The minimal polynomial of the XY model on a triangle

Each site has a spin ½ with Pauli matrices X, Y, Z, and a string is a product of these. Without writing a matrix, find the lowest eigenvalue E₀ of
  (a) H = −2X₁X₂ − 2X₁X₃ − 2X₂X₃ + Y₁Y₂ + Y₁Y₃ + Y₂Y₃
  (b) H = X₁X₂ + X₁X₃ + X₂X₃ + Y₁Y₂ + Y₁Y₃ + Y₂Y₃
  (c) H = X₁X₂ + X₁X₃ + 4X₂X₃ + 2Y₁Y₂ + 2Y₁Y₃ + 2Y₂Y₃

(a) In H², only commuting pairs leave cross terms:
  2(−2X₁X₂)(−2X₁X₃) = 8X₂X₃
  2(−2X₁X₂)(−2X₂X₃) = 8X₁X₃
  2(−2X₁X₂)(Y₁Y₂) = 4Z₁Z₂
  2(−2X₁X₃)(−2X₂X₃) = 8X₁X₂
  2(−2X₁X₃)(Y₁Y₃) = 4Z₁Z₃
  2(−2X₂X₃)(Y₂Y₃) = 4Z₂Z₃
  2(Y₁Y₂)(Y₁Y₃) = 2Y₂Y₃
  2(Y₁Y₂)(Y₂Y₃) = 2Y₁Y₃
  2(Y₁Y₃)(Y₂Y₃) = 2Y₁Y₂
Multiplying on,
  H² = 15 + 8X₂X₃ + 8X₁X₃ + 4Z₁Z₂ + 8X₁X₂ + 4Z₁Z₃ + 4Z₂Z₃ + 2Y₂Y₃ + 2Y₁Y₃ + 2Y₁Y₂
  H³ = −42 − 66X₁X₂ − 66X₁X₃ − 66X₂X₃ + 27Y₁Y₂ + 27Y₁Y₃ + 27Y₂Y₃ − 4Z₂Z₃ − 4Z₁Z₃ − 4Z₁Z₂

Try H³ = a + bH + cH². Three of the coefficients require
  Z₁Z₂: 4c = −4
  constant: a + 15c = −42
  X₁X₂: −2b + 8c = −66
The only solution is a = −27, b = 29, c = −1, and it fits every string. No lower degree works, so the eigenvalues are exactly the roots of x³ + x² − 29x + 27 = (x − 1)(x² + 2x − 27). The lowest root is −1 − 2√7 ≈ −6.2915.

Dividing out that root leaves q(x) = x² − 2√7 x − 1 + 2√7, with q(E₀) = 56 + 8√7, and the projector on the lowest level is
  q(H)/q(E₀) = (1/4)[1 + (1/3 + 5√7/21)X₁X₂ + (1/3 + 5√7/21)X₁X₃ + (1/3 + 5√7/21)X₂X₃ + (1/3 − 4√7/21)Y₁Y₂ + (1/3 − 4√7/21)Y₁Y₃ + (1/3 − 4√7/21)Y₂Y₃ + (1/3 − √7/21)Z₁Z₂ + (1/3 − √7/21)Z₁Z₃ + (1/3 − √7/21)Z₂Z₃].
Its trace is 8·(1/4) = 2, the number of ground states, and each coefficient in the bracket is that string's mean over them. As a check, ⟨H⟩ = −2·(1/3 + 5√7/21) − 2·(1/3 + 5√7/21) − 2·(1/3 + 5√7/21) + 1/3 − 4√7/21 + 1/3 − 4√7/21 + 1/3 − 4√7/21 = −1 − 2√7.

(b) The cross terms are
  2(X₁X₂)(X₁X₃) = 2X₂X₃
  2(X₁X₂)(X₂X₃) = 2X₁X₃
  2(X₁X₂)(Y₁Y₂) = −2Z₁Z₂
  2(X₁X₃)(X₂X₃) = 2X₁X₂
  2(X₁X₃)(Y₁Y₃) = −2Z₁Z₃
  2(X₂X₃)(Y₂Y₃) = −2Z₂Z₃
  2(Y₁Y₂)(Y₁Y₃) = 2Y₂Y₃
  2(Y₁Y₂)(Y₂Y₃) = 2Y₁Y₃
  2(Y₁Y₃)(Y₂Y₃) = 2Y₁Y₂
Multiplying on,
  H² = 6 + 2X₂X₃ + 2X₁X₃ − 2Z₁Z₂ + 2X₁X₂ − 2Z₁Z₃ − 2Z₂Z₃ + 2Y₂Y₃ + 2Y₁Y₃ + 2Y₁Y₂
  H³ = 12 + 12X₁X₂ + 12X₁X₃ + 12X₂X₃ + 12Y₁Y₂ + 12Y₁Y₃ + 12Y₂Y₃ − 4Z₂Z₃ − 4Z₁Z₃ − 4Z₁Z₂

Try H³ = a + bH + cH². Three of the coefficients require
  Z₁Z₂: −2c = −4
  constant: a + 6c = 12
  X₁X₂: b + 2c = 12
The only solution is a = 0, b = 8, c = 2, which fits every string and gives x³ − 2x² − 8x = x(x − 4)(x + 2). The lowest root is −2.

Now q(x) = x² − 4x, with q(E₀) = 12, and
  q(H)/q(E₀) = (1/2)[1 − (1/3)X₁X₂ − (1/3)X₁X₃ − (1/3)X₂X₃ − (1/3)Y₁Y₂ − (1/3)Y₁Y₃ − (1/3)Y₂Y₃ − (1/3)Z₁Z₂ − (1/3)Z₁Z₃ − (1/3)Z₂Z₃].
Its trace is 8·(1/2) = 4. As a check, ⟨H⟩ = −1/3 − 1/3 − 1/3 − 1/3 − 1/3 − 1/3 = −2.

(c) The cross terms are
  2(X₁X₂)(X₁X₃) = 2X₂X₃
  2(X₁X₂)(4X₂X₃) = 8X₁X₃
  2(X₁X₂)(2Y₁Y₂) = −4Z₁Z₂
  2(X₁X₃)(4X₂X₃) = 8X₁X₂
  2(X₁X₃)(2Y₁Y₃) = −4Z₁Z₃
  2(4X₂X₃)(2Y₂Y₃) = −16Z₂Z₃
  2(2Y₁Y₂)(2Y₁Y₃) = 8Y₂Y₃
  2(2Y₁Y₂)(2Y₂Y₃) = 8Y₁Y₃
  2(2Y₁Y₃)(2Y₂Y₃) = 8Y₁Y₂
Multiplying on,
  H² = 30 + 2X₂X₃ + 8X₁X₃ − 4Z₁Z₂ + 8X₁X₂ − 4Z₁Z₃ − 16Z₂Z₃ + 8Y₂Y₃ + 8Y₁Y₃ + 8Y₁Y₂
  H³ = 72 + 72X₁X₂ + 72X₁X₃ + 168X₂X₃ + 96Y₁Y₂ + 96Y₁Y₃ + 156Y₂Y₃ − 36Z₂Z₃ − 24Z₁Z₃ − 24Z₁Z₂
  H⁴ = 1512 + 504X₂X₃ + 576X₁X₃ − 240Z₁Z₂ + 576X₁X₂ − 240Z₁Z₃ − 960Z₂Z₃ + 672Y₂Y₃ + 672Y₁Y₃ + 672Y₁Y₂

Try H⁴ = a + bH + cH² + dH³. Four of the coefficients require
  Z₁Z₂: −4c − 24d = −240
  Z₂Z₃: −16c − 36d = −960
  constant: a + 30c + 72d = 1512
  X₁X₂: b + 8c + 72d = 576
The only solution is a = −288, b = 96, c = 60, d = 0, which fits every string and gives x⁴ − 60x² − 96x + 288 = (x + 6)(x³ − 6x² − 24x + 48). At x = −4 − u, x³ − 6x² − 24x + 48 is −(u³ + 18u² + 72u + 16), which has no zero for u ≥ 0. The lowest root is −6.

Now q(x) = x³ − 6x² − 24x + 48, with q(E₀) = −240, and
  q(H)/q(E₀) = (1/4)[1 − X₂X₃ − Y₂Y₃ − Z₂Z₃].
Its trace is 8·(1/4) = 2. As a check, ⟨H⟩ = 4·(−1) + 2·(−1) = −6.